Pairing of 36 active electrons in levels of a periodic 6×6 tight-binding lattice: quasi-spin bounds

Above one frozen level, the model keeps seven levels at ε = 0, 1, 2, 3, 4, 5, 6 (in model units), with room for Ω = 4, 4, 4, 10, 4, 4, 4 time-reversed pairs. All 36 electrons are paired (seniority 0). With p_j pairs in level j, and S₊ = Σ S_j₊ creating a pair in any state,
H = 2 p₂ + 4 p₃ + 6 p₄ + 8 p₅ + 10 p₆ + 12 p₇ − G S₊S₋, G = 0.2.
Bound the lowest energy E in this sector.

Bounds are rounded outwards (lower ones down, upper ones up), and the terms that go into them to the safe side. Gaps come from the printed numbers, unless stated otherwise.

The levels are quasi-spins 2, 2, 2, 5, 2, 2, 2, with S_j₊S_j₋ = p_j(Ω_j − p_j + 1). The Fermi sea p = (4, 4, 4, 6, 0, 0, 0) gives E ≤ 60 − 0.2·(4·1 + 4·1 + 4·1 + 6·5) = 51.6. The total quasi-spin is ≤ 17, so its Casimir gives S₊S₋ ≤ 18·17 = 306 and E ≥ 60 − 0.2·306 = −1.2. The state φ that attains 306 fills each level to 9/17, and has energy (9/17)·204 − 61.2 ≤ 46.80.

Pair vibrations (RPA). Close the lowest four levels, with 22 pairs and energy 84. Let b = S_j₋/√Ω_j above and S_j₊/√Ω_j below. Then b†b is at most the number of excitations and [b, b†] ≤ 1, so Bogoliubov's sum of squares for true bosons, if stable, still bounds H from below. Give the bosons the coupling 0.053, and bound the other 0.147 of G by the Casimir. The modes solve
4/z + 4/(z − 2) + 4/(z − 4) + 10/(z − 6) + 4/(8 − z) + 4/(10 − z) + 4/(12 − z) = 1/0.053.
At z = 6.996 the left side is at most 0.572 + 0.801 + 1.336 + 10.041 + 3.985 + 1.332 + 0.800 < 1/0.053, so this chemical potential is stable, and the roots below that are ≤ 0.178, 2.198, 4.206 and 6.996. Their shifts from the closed levels give the zero-point energy, and the four missing pairs count at the chemical potential, so E ≥ 84 − 4·6.996 − (0.178 − 0) − (2.198 − 2) − (4.206 − 4) − (6.996 − 6) − 0.147·306 ≥ 9.45.

Cauchy–Schwarz. Here the hole ordering S₊S₋ = S₋S₊ + 2 does better. With weights w = 0.1, 0.11, 0.11, 0.29, 0.14, 0.14, 0.11 of sum 1, S₋S₊ ≤ Σ S_j₋S_j₊/w_j, so H ≥ Σ f_j(p_j) − 0.4 with convex f_j:
f₁ = −(0.2/0.1)(p + 1)(4 − p), increments −4.00, 0, 4.00, 8.00
f₂ = 2 p − (0.2/0.11)(p + 1)(4 − p), increments −1.64, 2.00, 5.64, 9.27
f₃ = 4 p − (0.2/0.11)(p + 1)(4 − p), increments 0.36, 4.00, 7.64, 11.27
f₄ = 6 p − (0.2/0.29)(p + 1)(10 − p), increments 0.48, 1.86, 3.24, 4.62, …, 12.90
f₅ = 8 p − (0.2/0.14)(p + 1)(4 − p), increments 5.14, 8.00, 10.86, 13.71
f₆ = 10 p − (0.2/0.14)(p + 1)(4 − p), increments 7.14, 10.00, 12.86, 15.71
f₇ = 12 p − (0.2/0.11)(p + 1)(4 − p), increments 8.36, 12.00, 15.64, 19.27
The 18 smallest increments end at 8.00 (next: 8.00) and give p = (4, 3, 3, 6, 1, 1, 0), so E ≥ 0 − 1.273 + 4.727 + 16.689 − 0.572 + 1.428 − 7.273 − 0.4 ≥ 13.32.

Two-level pieces. Write H as a sum of six pieces, each with one step of the spectrum and a share of G, so that E is at least the sum of their minima. With q pairs above level k, a piece is tridiagonal in q, for two quasi-spins that Perron–Frobenius makes maximal.
k | piece | quasi-spins | q | lowest ≥
1 | 2 q − 0.002 S₊S₋ | 2, 15 | 14 to 18 | 27.514
2 | 2 q − 0.038 S₊S₋ | 4, 13 | 10 to 18 | 12.049
3 | 2 q − 0.054 S₊S₋ | 6, 11 | 6 to 18 | 2.684
4 | 2 q − 0.056 S₊S₋ | 11, 6 | 0 to 12 | −8.579
5 | 2 q − 0.044 S₊S₋ | 13, 4 | 0 to 8 | −8.782
6 | 2 q − 0.006 S₊S₋ | 15, 2 | 0 to 4 | −1.422
Piece 1 has diagonal (27.516, 29.508, 31.508, 33.516, 35.532) and off-diagonal −0.002·(√960, √1440, √1428, √936). Shifted by −27.514, its pivots are 0.00200, 0.0740, 3.92, 6.00, 8.0 > 0.
Piece 6 has diagonal (−1.404, 0.548, 2.524, 4.524, 6.548) and off-diagonal −0.006·(√936, √1428, √1440, √960). Shifted by 1.422, its pivots are 0.0180, 0.0980, 3.42, 5.93, 8.0 > 0.
Summing all six, E ≥ 23.46.

Barta. No off-diagonal element of H is positive, so E is at least the least local energy Hψ/ψ of any ψ > 0. With the amplitude Π x_j^p_j on each placement of the 18 pairs, Hψ/ψ = Σ 2ε_j p_j − G[18 + (Σ p_j/x_j)(Σ (Ω_j − p_j) x_j)]. For x = 1, 0.921, 0.782, 0.561, 0.383, 0.31, 0.284, the five lowest of the 13,621 fillings p and the highest are
(4, 4, 4, 6, 0, 0, 0): 60 − 0.2·(18 + 24.154·6.152) ≥ 26.68
(4, 4, 0, 2, 4, 4, 0): 92 − 0.2·(18 + 35.256·8.752) ≥ 26.68
(4, 4, 4, 2, 4, 0, 0): 68 − 0.2·(18 + 27.468·6.864) ≥ 26.69
(4, 0, 0, 2, 4, 4, 4): 132 − 0.2·(18 + 44.997·11.3) ≥ 26.70
(4, 4, 0, 6, 4, 0, 0): 76 − 0.2·(18 + 29.483·7.748) ≥ 26.71
(0, 1, 4, 9, 0, 0, 4): 120 − 0.2·(18 + 36.329·10.096) ≥ 43.04
So E ≥ 26.68.

The projected BCS state (S₁₊ + 0.79 S₂₊ + 0.59 S₃₊ + 0.43 S₄₊ + 0.31 S₅₊ + 0.23 S₆₊ + 0.17 S₇₊)¹⁸|0⟩/18! has a squared norm of about 0.0102, the t¹⁸ coefficient of (1 + t)⁴ (1 + 0.6241 t)⁴ (1 + 0.3481 t)⁴ (1 + 0.1849 t)¹⁰ (1 + 0.0961 t)⁴ (1 + 0.0529 t)⁴ (1 + 0.0289 t)⁴. It has ⟨p⟩ ≈ 3.48, 3.23, 2.78, 5.43, 1.50, 0.981, 0.596 and, from unrounded values, Σ 2ε_j⟨p_j⟩ ≤ 79.1276 and ⟨S₊S₋⟩ ≥ 239.508, so E ≤ 79.1276 − 0.2·239.508 ≤ 31.226. Barta's least and greatest local energies Hψ/ψ for a converged ψ > 0 (13,621 components, 0.7 s) give 31.202 ≤ E ≤ 31.203, with ⟨p⟩ ≈ 3.49, 3.23, 2.80, 5.42, 1.48, 0.957, 0.625. That upper bound is a gain of 20.397 on the sea, of which this projected state misses 0.11%.

The column G = 0.2 gives the gap from each lower bound above to 31.203, as a share of that gain. The other two use their own gains, and retuned, unrounded bounds.
method | G = 0.05 | G = 0.2 | G = 0.8 | time
Casimir | 1509% | 159% | 26% | <1 ms
bosons | 235% | 107% | 20% | 0.2 s
Cauchy–Schwarz | 575% | 88% | 43% | 0.2 s
two-level pieces | 383% | 38% | 2.0% | 0.4 s
Barta | 197% | 22% | 1.2% | 0.1 s